A Landau-level droplet of nine bosons at L = 10 with V₀, V₂ and V₄ repulsion: bounds from smaller clusters

Nine bosons in the plane are restricted to one Landau level, with orbitals of angular momentum 0, 1, 2, … and total angular momentum L = 10, which leaves 41 states. A pair of relative angular momentum m (even) has the energy V_m = 1 at m = 0, 0.5 at m = 2, 0.25 at m = 4 and 0 beyond. Bound the least interaction energy E.

After allowing for any numerical error, bounds are rounded outwards (lower ones down, upper ones up). Gaps come from the printed numbers.

The energy is Σ V_m n_m, where n_m ≥ 0 is the mean number of pairs with that m, so conditions on the n_m bound it from below. The m of the 36 pairs sum to 9/2 times the part of L that isn't in the centre of mass, so Σ m n_m ≤ 9·10/2 = 45, a mean m ≤ 5/4. The optimum, on the convex hull of V_m, is n₀ = 13.5 and n₂ = 22.5, with V₀ = 1 and V₂ = 0.5, so E ≥ 13.5·1 + 22.5·0.5 → 24.75.

The guiding-centre structure factor at wave number √x is a mean square. Averaged over directions, that says S(x) = 4.5 exp(x/2) + Σ n_m L_m(x) ≥ 0, with Laguerre's L_m. That optimum satisfies this at all 19 points tried, so nothing is gained.

Clusters give another bound. Let e_k(M) be the least energy of k particles with angular momentum M. Any k of the nine have the same energy per pair as the whole, and a mean internal M ≤ 10(k − 1)/8, so the lower convex hull of e_k over all M ≤ 10 bounds that energy. Only M near the mean are listed, but the hull also takes in the others, bounded by diagonalization or by the hull for k − 1.
k = 3, mean M ≤ 5/2: for M = 0 to 7, e₃ ≥ 3, 3, 2.25, 1.875, 1.7812, 1.5468, 1.125, 1.1249. The one internal state at M = 0 has 3 V₀. The one internal state at M = 3 has (3 V₀ + 9 V₂)/4. The hull rests on M = 0 and 3, so E ≥ (36/3)·[(1/6)·3 + (5/6)·1.875] ≥ 24.75.
k = 4, mean M ≤ 15/4: for M = 0 to 8, e₄ ≥ 6, 5.9999, 5, 4.5, 4, 3.9999, 3.3454, 3.0937, 2.683. The hull rests on M = 0 and 4, so E ≥ (36/6)·[(1/16)·6 + (15/16)·4] ≥ 24.75.
k = 5, mean M ≤ 5: for M = 0 to 10, e₅ ≥ 10, 9.9999, 8.75, 8.125, 7.5, 6.875, 6.5783, 6.1992, 5.6017, 5.2526, 4.8575. The hull rests on M = 5, so E ≥ (36/10)·6.875 ≥ 24.75.
k = 6, mean M ≤ 25/4: for M = 2 to 10, e₆ ≥ 13.5, 12.75, 12, 11.25, 10.5, 10.3422, 9.5589, 9.022, 8.4837. The hull rests on M = 6 and 10, so E ≥ (36/15)·[(15/16)·10.5 + (1/16)·8.4837] ≥ 24.89.
k = 7, mean M ≤ 15/2: for M = 3 to 10, e₇ ≥ 18.375, 17.5, 16.625, 15.75, 14.875, 14.5311, 13.8513, 13.1247. The hull rests on M = 7 and 10, so E ≥ (36/21)·[(5/6)·14.875 + (1/6)·13.1247] ≥ 24.99.
k = 8, mean M ≤ 35/4: for M = 4 to 10, e₈ ≥ 24, 23, 22, 21, 20, 19.705, 18.8155. The hull rests on M = 8 and 10, so E ≥ (36/28)·[(5/8)·20 + (3/8)·18.8155] ≥ 25.14.

From above, the best single configuration, in the orbitals 0⁴ 2⁵ (exponents are occupations), has n₀, n₂, …, n₁₀ ≈ 19.75, 12.50, 3.75, 0, 0, 0 and, from all its unrounded n_m, E ≤ 26.94. Diagonalization gives 16.60, 17.02, 1.68, 0.69, 0.02, 0.0001 and E ≤ 25.53.
bound | largest matrix | E ≥ | gap/25.53 | time
pairs | 1 | 24.75 | 3.1% | –
pairs and S(x) | 1 | 24.75 | 3.1% | 1 ms
k = 3 | 8 | 24.75 | 3.1% | 10 ms
k = 4 | 15 | 24.75 | 3.1% | 10 ms
k = 5 | 30 | 24.75 | 3.1% | 10 ms
k = 6 | 35 | 24.89 | 2.5% | 10 ms
k = 7 | 38 | 24.99 | 2.1% | 10 ms
k = 8 | 40 | 25.14 | 1.5% | 9 ms

For L = 7 to 12, the best of these methods, rerun at each L, put E in [28.12, 28.13], [27.00, 27.01], [25.87, 25.88], [25.14, 25.53], [24.34, 24.59], [23.56, 23.67]. So it falls strictly on reaching L = 8, 9, 10, 11 and 12, where the lowest state can't be a centre-of-mass excitation.